Casimir bounds for Mn₁₀Cu₄ as a polyhedron of 16 triangles and 4 quadrilaterals

Sites 1, 2, 3, 5, 6, 8, 10, 11, 12, 13 are Mn²⁺ (s = 5/2); sites 4, 7, 9, 14 are Cu²⁺ (s = 1/2). H = Σ J Sᵢ·Sⱼ over 32 bonds (model values, cm⁻¹):
J = 30 on the path 6–7–…–10, 1–7, 1–9, 2–4, 3–4, 3–9, 4–5, 4–6, 5–7, 6–9, 7–12, 7–13, 9–13, 10–14, 11–14, 12–14, 13–14
J = 6 on 1–2, 1–8, 2–3, 2–5, 3–6, 5–6, 6–13, 8–11, 10–11, 10–13, 11–12, 12–13
Bound E₀, the lowest of its 9.7×10⁸ energies, by splitting H into solvable pieces.

Bounds, including those in the coupled state's steps, are rounded outwards (lower ones down, upper ones up). Gaps, the slack and its shares come from the printed numbers.

If H is a sum of pieces, E₀ is at least the sum of their lowest eigenvalues. S(A) sums the spins on the sites A, so S(A)² = Σ s(s+1) + 2Σ Sᵢ·Sⱼ. Two such spins of sizes a and b, coupled to c (written a ⊗ b → c), have S(A)·S(B) = [c(c+1) − a(a+1) − b(b+1)]/2. Images are under the 4 symmetries generated by (3 5)(7 9)(10 12) and (1 8)(2 11)(3 10)(4 14)(5 12)(6 13).

Minimizing each bond, E₀ ≥ −12×6×(5/2)×(5/2 + 1) − 20×30×(1/2)×(5/2 + 1) = −1680. That would need S₆·S(3,4,5,7,9,13) = −3×8.75 − 3×1.75 = −31.5, below its minimum −25.

A star is a site with some of its neighbours. A linear program shares the couplings among stars:
  3 S₆·S(3,4,5,7,9,13) ≥ −3×(5/2)×(9 + 1) = −75; likewise S₁₃·S(6,7,9,10,12,14)
  27 S₇·S(1,5,6,8,12,13) ≥ −27×(1/2)×(15 + 1) = −216; likewise S₉·S(1,3,6,8,10,13)
  3 S₁·S(2,7,8,9) ≥ −3×(5/2)×(6 + 1) = −52.5; likewise S₈·S(1,7,9,11)
  3 S₂·S(1,3,4,5) ≥ −3×(5/2)×(8 + 1) = −67.5; likewise S₁₁·S(8,10,12,14)
  3 S₃·S(2,4,6,9) ≥ −3×(5/2)×(6 + 1) = −52.5; likewise S₅·S(2,4,6,7), S₁₀·S(9,11,13,14) and S₁₂·S(7,11,13,14)
  27 S₄·S(2,3,5,6) ≥ −27×(1/2)×(10 + 1) = −148.5; likewise S₁₄·S(10,11,12,13)
Pairs in several pieces get their full J: 2×3 = 6 on 1–2, 1–8, 2–3, 3–6, 6–13; 27 + 3 = 30 on 1–7, 2–4, 3–4, 3–9, 4–6, 6–7 (and pairs equivalent by symmetry). So E₀ ≥ −2×75 − 2×216 − 2×52.5 − 2×67.5 − 4×52.5 − 2×148.5 = −1329. No weights do better: ⟨Sᵢ·Sⱼ⟩ = −6.25 on 1–2, 6–13; −1.25 on 1–7, 2–4, 3–4, 6–7; −8.75 on 1–8; −7.5 on 2–3; −7.25 on 3–6; −1.5 on 3–9; −1.75 on 4–6 (and images) obeys all such inequalities at this energy. But it makes S(1,7,8)² = 18.25 + 2×(−2×1.25 − 8.75) = −4.25, below its minimum 0.75.

Adding triangles:
  27 S₇·S(1,5,6,8,12,13) ≥ −27×(1/2)×(15 + 1) = −216; likewise S₉·S(1,3,6,8,10,13)
  18 S₄·S(2,3,5,6) ≥ −18×(1/2)×(10 + 1) = −99; likewise S₁₄·S(10,11,12,13)
  1.5 S₁·S(2,7,8) ≥ −1.5×(5/2)×(11/2 + 1) = −24.375; likewise S₁·S(2,8,9), S₈·S(1,7,11) and S₈·S(1,9,11)
  1.5 S₁·S(2,7) ≥ −1.5×(5/2)×(3 + 1) = −15; likewise S₁·S(2,9), S₈·S(7,11) and S₈·S(9,11)
  3 S(2,3,4)² ≥ 3×(1/2)×(3/2) = 2.25; likewise S(2,4,5)², S(10,11,14)² and S(11,12,14)²
  3 S(3,4,6)² ≥ 3×(1/2)×(3/2) = 2.25; likewise S(4,5,6)², S(10,13,14)² and S(12,13,14)²
  1.5 S(6,7,13)² ≥ 1.5×(1/2)×(3/2) = 1.125; likewise S(6,9,13)²
  3 S₇·S(5,12) ≥ −3×(1/2)×(5 + 1) = −9; likewise S₉·S(3,10)
Pairs in several pieces get their full J: 4×1.5 = 6 on 1–2, 1–8; 27 + 2×1.5 = 30 on 1–7; 18 + 2×6 = 30 on 2–4, 3–4, 4–6; 27 + 3 = 30 on 3–9, 6–7; 2×3 = 6 on 6–13 (and pairs equivalent by symmetry). Subtract the squares' s(s+1) terms, 27×0.75 + 54×8.75 = 492.75. So E₀ ≥ −2×216 − 2×99 − 4×24.375 − 4×15 + 4×2.25 + 4×2.25 + 2×1.125 − 2×9 − 492.75 = −1278. Bicliques such as S(7,9)·S(1,6,8,13) gain nothing.

Any state's mean energy bounds E₀ from above. A collinear state with 2, 4, 7, 9, 11, 13 down frustrates 1–8, 2–4, 3–6, 5–6, 7–13, 9–13, 10–14, 12–14 and gives −24×37.5 + 8×37.5 = −600. In a coupled state Sᵢ acts as gᵢS(A) (projection theorem), with g = 1 at first. Joining A to B adds the energy K times the product S(A)·S(B), where K = Σ J gᵢgⱼ over the bonds between them:
  Align S(1,3,5) to 15/2: g = 1/3.
  Align S(4,7,9,14) to 2: g = 1/4.
  Align S(8,10,12) to 15/2: g = 1/3.
  S(1,3,5) with S₂, 15/2 ⊗ 5/2 → 5: product (30 − 63.75 − 8.75)/2 = −21.25, K = 3×6×(1/3) = 6, energy −127.5; g scales by (63.75 − 21.25)/30 = 17/12 and −5/12.
  S(8,10,12) with S₁₁, 15/2 ⊗ 5/2 → 5: product (30 − 63.75 − 8.75)/2 = −21.25, K = 3×6×(1/3) = 6, energy −127.5; g scales by (63.75 − 21.25)/30 = 17/12 and −5/12.
  S₆ with S(8,10,11,12), 5/2 ⊗ 5 → 15/2: product (63.75 − 8.75 − 30)/2 = 12.5, K = 0, energy 0; g scales by (8.75 + 12.5)/63.75 = 1/3 and 2/3.
  S(1,2,3,5) with S₁₃, 5 ⊗ 5/2 → 15/2: product (63.75 − 30 − 8.75)/2 = 12.5, K = 0, energy 0; g scales by (30 + 12.5)/63.75 = 2/3 and 1/3.
  S(1,2,3,5,13) with S(6,8,10,11,12), 15/2 ⊗ 15/2 → 10: product (110 − 63.75 − 63.75)/2 = −8.75, K = 6×(17/54)×(17/54) + 4×6×(17/54)×(1/3) + 6×(1/3)×(1/3) = 1837/486, energy < −33.07; g scales by 1/2 and 1/2.
  S(1,2,3,5,6,8,10,11,12,13) with S(4,7,9,14), 10 ⊗ 2 → 8: product (72 − 110 − 6)/2 = −22, K = 12×30×(17/108)×(1/4) + 2×30×(−5/36)×(1/4) + 6×30×(1/6)×(1/4) = 235/12, energy −2585/6.
So E₀ ≤ −2×127.5 − 33.07 − 2585/6 < −718.90, with S = 8.

method | certified E₀ | relative gap to −776.04
32 bonds | ≥ −1680.00 | 116%
+ 338 stars | ≥ −1329.00 | 71%
+ 16 triangles | ≥ −1278.00 | 65%
+ 37 bicliques | ≥ −1278.00 | 65%
+ mixtures of S(A)², S(B)², S(A)·S(B) on pairs, ≤ 6 connected sites, stars or bicliques (1 s) | ≥ −816.04 | 5.2%
SDP, ⟨O†O⟩ ≥ 0 for O linear in the spins (34 moments, <0.1 s) | ≥ −1263.26 | 63%
SDP, O quadratic (1138 moments, 2 s) | ≥ −786.42 | 1.3%
collinear | ≤ −600.00 | 23%
coupled | ≤ −718.90 | 7.4%
matrix-product state (80 multiplets kept, S = 9, 7 s) | ≤ −776.04 | 0

Uncertified ⟨Sᵢ·Sⱼ⟩, averaged over images, in the matrix-product state (coupled state in brackets): −7.06 (−7.08) on 1–2, −1.11 (−0.87) on 1–7, 1.92 (−0.87) on 1–8, −6.54 (−7.08) on 2–3, 0.27 (0.76) on 2–4, −0.84 (−0.87) on 3–4, −1.65 (−0.92) on 3–6, −1.17 (−0.87) on 3–9, −1.05 (−0.92) on 4–6, −0.42 (−0.92) on 6–7, −5.79 (−0.97) on 6–13. The last split's slack, −776.04 + 1278 = 501.96, divides among its pieces by how far their means in that state (from unrounded correlations) exceed their minima:
piece | mean | minimum | share with images
27 S₇·S(1,5,6,8,12,13) | −146 | −216 | 28%
3 S(3,4,6)² | 33.5 | 2.25 | 25%
18 S₄·S(2,3,5,6) | −44 | −99 | 22%
1.5 S₁·S(2,7,8) | −9.4 | −24.375 | 12%
3 S(2,3,4)² | 12.1 | 2.25 | 8%
1.5 S(6,7,13)² | 7.5 | 1.125 | 3%
1.5 S₁·S(2,7) | −12.3 | −15 | 2%
3 S₇·S(5,12) | −7.0 | −9 | 1%
Rounding makes the shares total 101%.